Bazley against Temple for (K⁻, π⁻, ⁹Be)

With rounded mass ratios and Coulomb forces alone, (K⁻, π⁻, ⁹Be) has masses 7/2, 1 and 60 and charges −1, −1 and 4. In the 3D continuum (ħ = 1),
H = p₁²/7 + p₂²/2 + p₃²/120 + 1/r₁₂ − 4/r₁₃ − 4/r₂₃.
E is the bottom of the spectrum at zero total momentum.

Final and intermediate bounds are rounded outwards (lower ones down, upper ones up), with the masses around a fixed centre rounded up. Gaps come from the printed bounds.

1. Bazley's projection. Since p₃² = (p₁ + p₂)² = 3p₁²/4 − 3p₂² + 4((1/4)p₁ + p₂)², the kinetic energy is at least that of masses 3.36 and 1.06 around a fixed centre. Without 1/r₁₂ the ground state is exp(−13.44r₁₃ − 4.24r₂₃), at −26.88 − 8.48 = −35.36, and the next level is 6.36 higher. That alone gives E ≥ −35.36. The bare ground state has ⟨r₁₂⟩ = 3/26.88 + 3/8.48 − (3·13.44² + 7·13.44·4.24 + 3·4.24²)/(2·17.68³) ≤ 0.3754, so by Cauchy–Schwarz 1/r₁₂ is at least 1/0.3754 times its projector. That lifts this one state and leaves the next level where it is.
E ≥ −35.36 + min(1/0.3754, 6.36) ≥ −32.697. It also shows that H's second level is at least −29.

2. Unscreened exponents. For ψ = exp(−13.2r₁₃ − 3.93r₂₃),
Hψ/ψ = −95744841/2800000 − 3/(350r₁₃) − 0.0045/r₂₃ + 1/r₁₂ − 0.8646·cos θ, with θ the angle at 3.
1/r₁₃ has mean and standard deviation 13.2, and 1/r₂₃ has 3.93; cos θ has mean 0 and variance 1/3. These are independent. Particle 2's cloud has the potential 1/r − (3.93 + 1/r)e^(−7.86r), and ⟨1/r₁₂²⟩ = ∫k dk/((1 + k²/696.96)(1 + k²/61.7796))².
⟨1/r₁₂⟩ = 13.2·3.93·(13.2² + 3·13.2·3.93 + 3.93²)/17.13³ ≈ 3.56375
⟨1/r₁₂²⟩ = 2·51.876²·189.6849/158.7951² − 8·51.876⁴·ln(13.2/3.93)/158.7951³ ≈ 22.9570, so Var(1/r₁₂) ≈ 10.257
⟨1/(r₁₂r₁₃)⟩ = 13.2²·3.93·21.06/17.13² ≈ 49.1455, so their covariance is about 2.1040
⟨1/(r₁₂r₂₃)⟩ = 3.93²·13.2·30.33/17.13² ≈ 21.0725, so their covariance is about 7.0670
⟨cos θ/r₁₂⟩ = 51.876²/17.13³ ≈ 0.53538
H's mean is −95744841/2800000 − (3/350)·13.2 − 0.0045·3.93 + 3.56375, between −30.762 and −30.761, so E ≤ −30.761. Its variance, about ((3/350)·13.2)² + (0.0045·3.93)² + 0.8646²/3 + 10.257 − (3/175)·2.1040 − 0.009·7.0670 − 1.7292·0.53538, is at most 9.494.
Temple's inequality, mean − variance/(second level − mean), gives E ≥ −30.762 − 9.494/(30.761 − 29) ≥ −36.154.

3. Screened exponents. For ψ = exp(−13r₁₃ − 3.1r₂₃),
Hψ/ψ = −2556647/84000 − 29/(420r₁₃) − 509/(600r₂₃) + 1/r₁₂ − (403/600)·cos θ.
1/r₁₃ has mean and standard deviation 13, and 1/r₂₃ has 3.1.
⟨1/r₁₂⟩ = 13·3.1·(13² + 3·13·3.1 + 3.1²)/16.1³ ≈ 2.892269
⟨1/r₁₂²⟩ = 2·40.3²·178.61/159.39² − 8·40.3⁴·ln(13/3.1)/159.39³ ≈ 15.36588, so Var(1/r₁₂) ≈ 7.0007
⟨1/(r₁₂r₁₃)⟩ = 13²·3.1·19.2/16.1² ≈ 38.80591, so their covariance is about 1.2064
⟨1/(r₁₂r₂₃)⟩ = 3.1²·13·29.1/16.1² ≈ 14.02516, so their covariance is about 5.0591
⟨cos θ/r₁₂⟩ = 40.3²/16.1³ ≈ 0.38916
H's mean is −2556647/84000 − (29/420)·13 − (509/600)·3.1 + 2.892269, between −31.072 and −31.071, so E ≤ −31.071. Its variance, about ((29/420)·13)² + ((509/600)·3.1)² + (403/600)²/3 + 7.0007 − (29/210)·1.2064 − (509/300)·5.0591 − (403/300)·0.38916, is at most 5.600.
Temple's inequality gives E ≥ −31.072 − 5.600/(31.071 − 29) ≥ −33.777.

4. Retuned exponents, aimed at Temple's bound. For ψ = exp(−13.2r₁₃ − 3.3r₂₃),
Hψ/ψ = −892617/28000 − 3/(350r₁₃) − 0.645/r₂₃ + 1/r₁₂ − 0.726·cos θ.
1/r₁₃ has mean and standard deviation 13.2, and 1/r₂₃ has 3.3.
⟨1/r₁₂⟩ = 13.2·3.3·(13.2² + 3·13.2·3.3 + 3.3²)/16.5³ = 3.0624
⟨1/r₁₂²⟩ = 2·43.56²·185.13/163.35² − 8·43.56⁴·ln(13.2/3.3)/163.35³ ≈ 17.1687, so Var(1/r₁₂) ≈ 7.7904
⟨1/(r₁₂r₁₃)⟩ = 13.2²·3.3·19.8/16.5² = 41.8176, so their covariance is about 1.3939
⟨1/(r₁₂r₂₃)⟩ = 3.3²·13.2·29.7/16.5² = 15.6816, so their covariance is about 5.5757
⟨cos θ/r₁₂⟩ = 43.56²/16.5³ = 0.4224
H's mean is −892617/28000 − (3/350)·13.2 − 0.645·3.3 + 3.0624, between −31.059 and −31.058, so E ≤ −31.058. Its variance, about ((3/350)·13.2)² + (0.645·3.3)² + 0.726²/3 + 7.7904 − (3/175)·1.3939 − 1.29·5.5757 − 1.452·0.4224, is at most 4.680.
Temple's inequality gives E ≥ −31.059 − 4.680/(31.058 − 29) ≥ −33.334.

Result: −32.697 ≤ E ≤ −31.071. Relative to the trial state's total binding, 31.071, the gaps are 13.8% (no repulsion), 5.2% (Bazley), 16.4% (Temple, unscreened exponents), 8.7% (Temple, screened exponents) and 7.3% (Temple, retuned exponents). A large basis gives −31.095 (uncertified), 1.602 above the lower bound and 0.024 below the upper. By Eckart's inequality, the ground state's weight in exp(−13r₁₃ − 3.1r₂₃) is at least (31.071 − 29)/(32.697 − 29) ≥ 0.56.